One electron in C₂Li₄²³⁺, with neighbouring nuclei 1.2 bohr apart

Nuclei of charges 6, 6, 3, 3, 3 and 3 are fixed at the corners ±x, ±y and ±z of a regular octahedron of edge 1.2 bohr. In atomic units and in the continuum, an electron has h = −∇²/2 − Σ Zₖ/rₖ. Bound its lowest level E.

Final and intermediate bounds are rounded outwards (lower ones down, upper ones up), with their coefficients rounded in the safe direction and distances between nuclei down. Gaps come from the printed bounds.

1. The united atom. With kinetic shares 1/4, 1/4, 1/8, 1/8, 1/8, 1/8, h is an average of atoms of charge 24, so E ≥ −24²/2 = −288.

2. A ball around each nucleus. For any vector field F, −∇² ≥ div F − F². Take F outward, of size Z(1 − x²) with x = r/a, in disjoint balls of radius a, and zero outside. In a ball that leaves the potential −W, with W ≤ Z²(1 − x²)²/2 + 2Zx/a + Σ Zₖ/(dₖ − ax), summed over the other nuclei at distances dₖ. That sum is convex, so it lies below its chord. The resulting quartic is convex for x ≥ 0.6, and below that x² − x⁴/2 ≥ 0.82x². Outside the balls the attraction is harmonic, so it peaks on a surface, where it's below W. Hence E ≥ −max W.
Nuclei 1 and 2, a = 0.6: the chord runs from 12/1.2 + 6/1.697 ≤ 13.54 to 12/0.6 + 6/1.097 ≤ 25.47, so
W ≤ 31.54 + 31.93x − 36x² + 18x⁴ ≤ max(31.54 + 31.93²/(4·29.52), 45.47) = 45.47.
Nuclei 3, 4, 5 and 6, a = 0.6: the chord runs from 18/1.2 + 3/1.697 ≤ 16.77 to 18/0.6 + 3/1.097 ≤ 32.74, so
W ≤ 21.27 + 25.97x − 9x² + 9x⁴/2 ≤ max(21.27 + 0.6·25.97 − 0.36·7.38, 42.74) = 42.74.
So E ≥ −45.47.

3. A trial state. Put e^(−s) at nucleus 1, with s = 6r. Its kinetic energy is (1/2)·6², and its potential is 6·v(s), with v = 1/s − (1/s + 1)e^(−2s).
Charge 6 at the centre: v = 1.
Charge 12 at distance 1.2: s = 7.2 and v ≥ 0.13888.
Charge 6 at distance 1.2√2: s ≤ 10.183 and v ≥ 0.098202.
So E ≤ (1/2)·6² − 6·(6 + 12·0.13888 + 6·0.098202) ≤ −31.53.

Result: −45.47 ≤ E ≤ −31.53. Relative to the trial state's total binding, 31.53, the gaps are 813% (united atom) and 44.2% (balls). The nuclei repel by 180/1.2 + 54/(1.2√2) ≥ 181.81, so the total is at least 136.34, above the −18 of separated nuclei.

Second case. Nuclei of charges 6, 6, 3, 3, 3 and 3 are fixed at the corners ±x, ±y and ±z of a regular octahedron of edge 1.65 bohr.

1. The united atom. As in the last case.

2. A ball around each nucleus.
Nuclei 1 and 2, a = 0.825: the chord runs from 12/1.65 + 6/2.333 ≤ 9.845 to 12/0.825 + 6/1.508 ≤ 18.53, so
W ≤ 27.845 + 23.24x − 36x² + 18x⁴ ≤ max(27.845 + 23.24²/(4·29.52), 33.085) ≤ 33.09.
Nuclei 3, 4, 5 and 6, a = 0.825: the chord runs from 18/1.65 + 3/2.333 ≤ 12.20 to 18/0.825 + 3/1.508 ≤ 23.81, so
W ≤ 16.7 + 18.89x − 9x² + 9x⁴/2 ≤ max(16.7 + 0.6·18.89 − 0.36·7.38, 31.09) = 31.09.
So E ≥ −33.09.

3. A trial state. Put e^(−s) at nucleus 1, with s = 6r. Its kinetic energy is (1/2)·6², and its potential is 6·v(s), with v = 1/s − (1/s + 1)e^(−2s).
Charge 6 at the centre: v = 1.
Charge 12 at distance 1.65: s = 9.9 and v ≥ 0.10101.
Charge 6 at distance 1.65√2: s ≤ 14.001 and v ≥ 0.071423.
So E ≤ (1/2)·6² − 6·(6 + 12·0.10101 + 6·0.071423) ≤ −27.84.

Result: −33.09 ≤ E ≤ −27.84. Relative to the trial state's total binding, 27.84, the gaps are 934% (united atom) and 18.9% (balls). The nuclei repel by 180/1.65 + 54/(1.65√2) ≥ 132.23, so the total is at least 99.14, above the −18 of separated nuclei.

Third case. Nuclei of charges 6, 6, 3, 3, 3 and 3 are fixed at the corners ±x, ±y and ±z of a regular octahedron of edge 3 bohr.

1. The united atom. As in the last case.

2. A ball around each nucleus.
Nuclei 1 and 2, a = 1.5: the chord runs from 12/3 + 6/4.242 ≤ 5.415 to 12/1.5 + 6/2.742 ≤ 10.19, so
W ≤ 23.415 + 12.78x − 36x² + 18x⁴ ≤ max(23.415 + 12.78²/(4·29.52), 18.195) ≤ 24.80.
Nuclei 3, 4, 5 and 6, a = 1.5: the chord runs from 18/3 + 3/4.242 ≤ 6.708 to 18/1.5 + 3/2.742 ≤ 13.10, so
W ≤ 11.208 + 10.40x − 9x² + 9x⁴/2 ≤ max(11.208 + 0.6·10.40 − 0.36·7.38, 17.108) ≤ 17.11.
So E ≥ −24.8.

3. A trial state. Put e^(−s) at nucleus 1, with s = 6r. Its kinetic energy is (1/2)·6², and its potential is 6·v(s), with v = 1/s − (1/s + 1)e^(−2s).
Charge 6 at the centre: v = 1.
Charge 12 at distance 3: s = 18 and v ≥ 0.055555.
Charge 6 at distance 3√2: s ≤ 25.456 and v ≥ 0.039283.
So E ≤ (1/2)·6² − 6·(6 + 12·0.055555 + 6·0.039283) ≤ −23.41.

Result: −24.8 ≤ E ≤ −23.41. Relative to the trial state's total binding, 23.41, the gaps are 1130% (united atom) and 5.9% (balls). The nuclei repel by 180/3 + 54/(3√2) ≥ 72.72, so the total is at least 47.92, above the −18 of separated nuclei.